Band bottom of a simple cubic array of quantum dots with space group P4̄3m

A particle in the infinite continuum has H = −∇²/(4π²) + V. The cell is spanned by perpendicular vectors of length 1. With centres in fractional coordinates, V = −6 in balls of radius 0.21 centred at (1/4, 1/4, 3/4), (1/4, 3/4, 1/4), (3/4, 1/4, 1/4) and (3/4, 3/4, 3/4); V = −12 in a ball of radius 0.16 centred at (0, 0, 0); and V = 0 elsewhere. Bound its least energy E₀.

Bounds are rounded outwards (lower ones down, upper ones up), and each term in a sum's upper bound is rounded up. Percentage widths come from the printed numbers.

The balls fill f = 4×(4π/3)×0.21³ ≈ 0.15517 and (4π/3)×0.16³ ≈ 0.017157 of the cell. So ⟨V⟩ ≈ −1.137, its variance is σ² ≈ 6.764, and −12 ≤ E₀ ≤ −1.13. Wave vectors are listed in the reciprocal basis, so exp(2πi G·r) is periodic for integers G = (h, j, l), and |G|² = h² + j² + l². The ground state is periodic, and every wave but the constant has kinetic energy t = |G|² ≥ 1. Temple's bound fails, since 1 − 12 doesn't exceed ⟨V⟩. Capping all those t at 1 lowers H to 1 + V minus the projector on the constant. So E is a lower bound if 1 + V − E is positive, with harmonic mean at least 1. At E = −11.02 that mean is 1/(0.15517/6.02 + 0.017157/0.02 + 0.827673/12.02) ≈ 1.050.

The Fourier coefficients are V(G) = Σ V f F S, where F = 3(sin x − x cos x)/x³ at x = 2π|G| × radius, and S is the mean of exp(−2πi G·r) over the centres. Let w sum |V(G)|² over a set of equivalent G, so that by Parseval the w total σ². Off the constant, H ≥ t − 12, so by the Schur complement any E below −11 with Σ w/(t − 12 − E) ≤ ⟨V⟩ − E is a lower bound. Try E = −11.03, with F and w calculated from unrounded values:

G | count | t | x | F | S | w | w/(t − 0.97) ≤
(1, 0, 0) | 6 | 1 | 1.32, 1.01 | 0.836, 0.903 | 0, 1 | 0.20717 | 6.906
(1, 1, 0) | 12 | 2 | 1.87, 1.42 | 0.692, 0.812 | 0, 1 | 0.335 | 0.326
(1, 1, 1) | 8 | 3 | 2.29, 1.74 | 0.566, 0.728 | −i, 1 | 2.403 | 1.184
(2, 0, 0) | 6 | 4 | 2.64, 2.01 | 0.456, 0.650 | −1, 1 | 0.5076 | 0.168
(2, 1, 0) | 24 | 5 | 2.95, 2.25 | 0.361, 0.578 | 0, 1 | 0.3397 | 0.085
(2, 1, 1) | 24 | 6 | 3.23, 2.46 | 0.278, 0.511 | 0, 1 | 0.266 | 0.053
(2, 2, 0) | 12 | 8 | 3.73, 2.84 | 0.147, 0.393 | 1, 1 | 0.5681 | 0.081
(3, 0, 0) | 6 | 9 | 3.96, 3.02 | 0.096, 0.341 | 0, 1 | 0.0296 | 0.004
(2, 2, 1) | 24 | 9 | 3.96, 3.02 | 0.096, 0.341 | 0, 1 | 0.118 | 0.015

The remaining 1.99, or 29% of σ², has t ≥ 10 and adds at most 0.221. The total, 9.043, is under ⟨V⟩ − E ≥ 9.893, so E₀ ≥ −11.03, which is worse than −11.02.

Now keep all waves below t = Λ, and write [g] for a function's matrix in them. Schur's bound subtracts ([V²] − [V]²)/(Λ − 12 − E) from [V]. Capping the kinetic energy at Λ replaces [V] by [1/(Λ + V − E)]⁻¹ − Λ + E, since a positive g is at least [1/g]⁻¹. Either way, E is a lower bound if t plus that matrix has no eigenvalue below E.

waves | Λ | Ritz (upper) | Schur | capped | width/(⟨V⟩ − E₀) | time
1 | 1 | −1.13 | −11.65 | −11.02 | 191% | 7 ms
19 | 3 | −2.06 | −11.65 | −9.41 | 142% | 11 ms
57 | 6 | −3.58 | −10.75 | −7.89 | 83% | 24 ms
147 | 11 | −5.46 | −8.48 | −6.97 | 29% | 94 ms
389 | 21 | −6.27 | −6.76 | −6.61 | 6.6% | 0.8 s
1021 | 40 | −6.32 | −6.50 | −6.47 | 2.9% | 11 s

So −6.47 ≤ E₀ ≤ −6.32. The table's percentages take ⟨V⟩ − E₀ as 5.183. From 147 waves on, the width falls about as Λ^−1.8. The Ritz state has kinetic energy 4.0, and 0.43% and 85% of its weight in the two sets of balls, which fill 16% and 1.7%.

Second-order perturbation theory has Σw/t ≈ 0.207 + 0.168 + 0.801 + 0.127 + 0.068 + 0.044 + 0.071 + 0.003 + 0.013, plus at most 0.199. Its energy, in [−2.84, −2.63], is provably too high.

At other strengths:

V scaled by | ⟨V⟩ | capped, one wave | E₀ from 389 waves
−1 | 1.14 | 0.15 | [0.469, 0.489]
0.25 | −0.28 | −2.03 | [−0.443, −0.432]
1 | −1.14 | −11.02 | [−6.61, −6.27]
4 | −4.55 | −47.02 | [−41.4, −39.6]